The vertical singlet–triplet gap of phenazine, by partitioning

Phenazine, C₁₂H₈N₂, has the SMILES c1ccc2nc3ccccc3nc2c1, whose order numbers its heavy atoms. It is held planar, with these (y, z) in Å and their images under y → −y and z → −z: C1 (−0.71, −3.57), C3 (1.42, −2.39), C4 (0.72, −1.14), N5 (1.43, 0). Hydrogens lie on the outer bisectors, with C–H = 1.09 Å. Ĥ is the Coulomb Hamiltonian of 8 of its 14 valence π electrons (86 electrons in all are frozen) in 9 orbitals: π₄² π₅² π₆² π₇² of Hartree–Fock (RHF) in 6-31G, and the lowest 5 of the 7 virtual π combinations closest to the STO-3G space. Its rounded integrals define a finite-basis problem, not the continuum one. Energies are in mEh, with totals counted from E(RHF) = −567.751 Eh. The Fock levels are π₄ −437, π₅ −355, π₆ −328, π₇ −292, π₈ 86 (20% each on N12 and N5), π₉ 177, π₁₀ 223, π₁₁ 273 (11% each on N12 and N5) and π₁₂ 300. Percentages are uncertified weights of orbitals on atoms and, below, of vectors in excitations i → a of the RHF determinant (only the largest are listed). The active orbitals are then relaxed to minimize the mean energy of the two states below (CASSCF), and keep their names.

Bound G = E(triplet) − E(singlet) between the lowest states of each spin in these orbitals (labels in D₂h), from growing sets of perturbatively selected configurations. Bounds are rounded outwards. Widths are taken from the printed bounds; other table entries, intermediate steps and diagnostics use unrounded values.

As an exception, the bounds on G come from the printed bounds on the two energies. The Ritz bound U is rounded up.

Each set starts from the heaviest configuration in its spin's lowest state, as found by an untimed diagonalization. The kept configurations give a Ritz bound U, with residual r. Replacing Ĥ's block among the others by anything smaller gives a lower bound, as a small Schur complement. Two choices are a flat floor q, and a scaled diagonal U + κ(D − U), with D each configuration's mean energy. The best q and κ are found from that whole block, and proved by Cholesky factorizations. For small r, the scaled bound is usually about U − e₂/κ, where e₂ = Σr²/(D − U) is the second-order correction.

The singlet (1368 ¹Ag states) starts from RHF's occupations. Its largest second-order terms are 7.84 (π₆ π₇ → π₈ π₉), 4.72 (π₅ π₆ → π₉ π₁₀) and 4.60 (π₇² → π₈²). With a residual norm of 217.82 and q = 149, the flat bound is 74.97 − √(74.03² + 217.82²) ≈ −155.1.
kept | ms | U | ‖r‖ | q | flat bound | e₂ | κ | scaled bound | state that limits κ
1 | 1200 | 1.0 | 218 | 149 | −155.1 | 71.9 | 0.29 | −139.9 | 34% π₇² → π₈²
6 | 1300 | −15.9 | 204 | 194 | −143.9 | 55.7 | 0.40 | −121.4 | 17% π₄ → π₈
26 | 1300 | −50.8 | 145 | 221 | −123.6 | 23.6 | 0.49 | −99.1 | 16% π₆ → π₁₀
90 | 1100 | −70.9 | 75.3 | 280 | −91.0 | 4.26 | 0.56 | −79.5 | 2.7% π₄ π₇² → π₈ π₁₀²
250 | 1300 | −74.0 | 49.5 | 367 | −81.1 | 1.73 | 0.61 | −77.2 | 7.3% π₄ π₅ π₇ → π₈ π₁₀ π₁₁
616 | 2600 | −75.70 | 17.2 | 756 | −76.10 | 0.175 | 0.67 | −75.99 | 5.3% π₄ π₅ π₆² π₇ → π₈ π₉² π₁₀ π₁₁
With 250 kept, the scaled bound is 1.3 under the uncertified −75.893, and the flat one 5.2. Plain U − e₂ is no bound: with 1 kept it gives −70.9, above that −75.893.

The triplet (1900 ³B₂u states) starts from π₇ → π₈. Its largest second-order terms are 16.7 (π₅ → π₁₀), 6.17 (π₆ π₇ → π₈ π₁₀) and 5.17 (π₅ π₆ → π₈²). With a residual norm of 218.22 and q = 135, the flat bound is 127.02 − √(7.98² + 218.22²) ≈ −91.4.
kept | ms | U | ‖r‖ | q | flat bound | e₂ | κ | scaled bound | state that limits κ
1 | 3000 | 119.1 | 218 | 135 | −91.4 | 97.4 | 0.06 | −82.6 | 42% π₆ → π₉
7 | 3500 | 92.8 | 201 | 165 | −76.3 | 63.7 | 0.25 | −42.1 | 63% π₆ → π₉
29 | 3300 | 73.1 | 178 | 347 | −18.2 | 42.1 | 0.45 | −5.9 | 17% π₇² → π₈ π₁₂
115 | 3400 | 39.2 | 107 | 461 | 9.6 | 11.5 | 0.53 | 15.8 | 5.2% π₆ π₇² → π₉ π₁₀²
338 | 3400 | 29.0 | 64.3 | 502 | 18.7 | 3.31 | 0.60 | 22.8 | 5.0% π₆² π₇² → π₈ π₉ π₁₀ π₁₁
856 | 5800 | 26.0 | 30.4 | 559 | 23.9 | 0.638 | 0.69 | 24.9 | 4.2% π₄² π₅² → π₈ π₉ π₁₀ π₁₁
With 338 kept, the scaled bound is 2.5 under the uncertified 25.253, and the flat one 6.6. Plain U − e₂ is no bound: with 7 kept it gives 29.1, above that 25.253. Ignoring the signs outside the kept 338, as Gershgorin's discs do, would cut κ from 0.60 to −0.71.

Factorizations show that no other symmetry of either spin in this space falls below its bound. Row by row, with the better lower bound, G lies in [−83.6, 259.0], [−26.2, 214.2], [44.9, 172.2], [86.7, 118.7], [96.8, 106.2] and [100.60, 101.99]. The last is [2.737, 2.776] eV, with a width of 1.4% of the uncertified |G| = 101.1 mEh. In this space the singlet is lower, as row 3 is the first to show.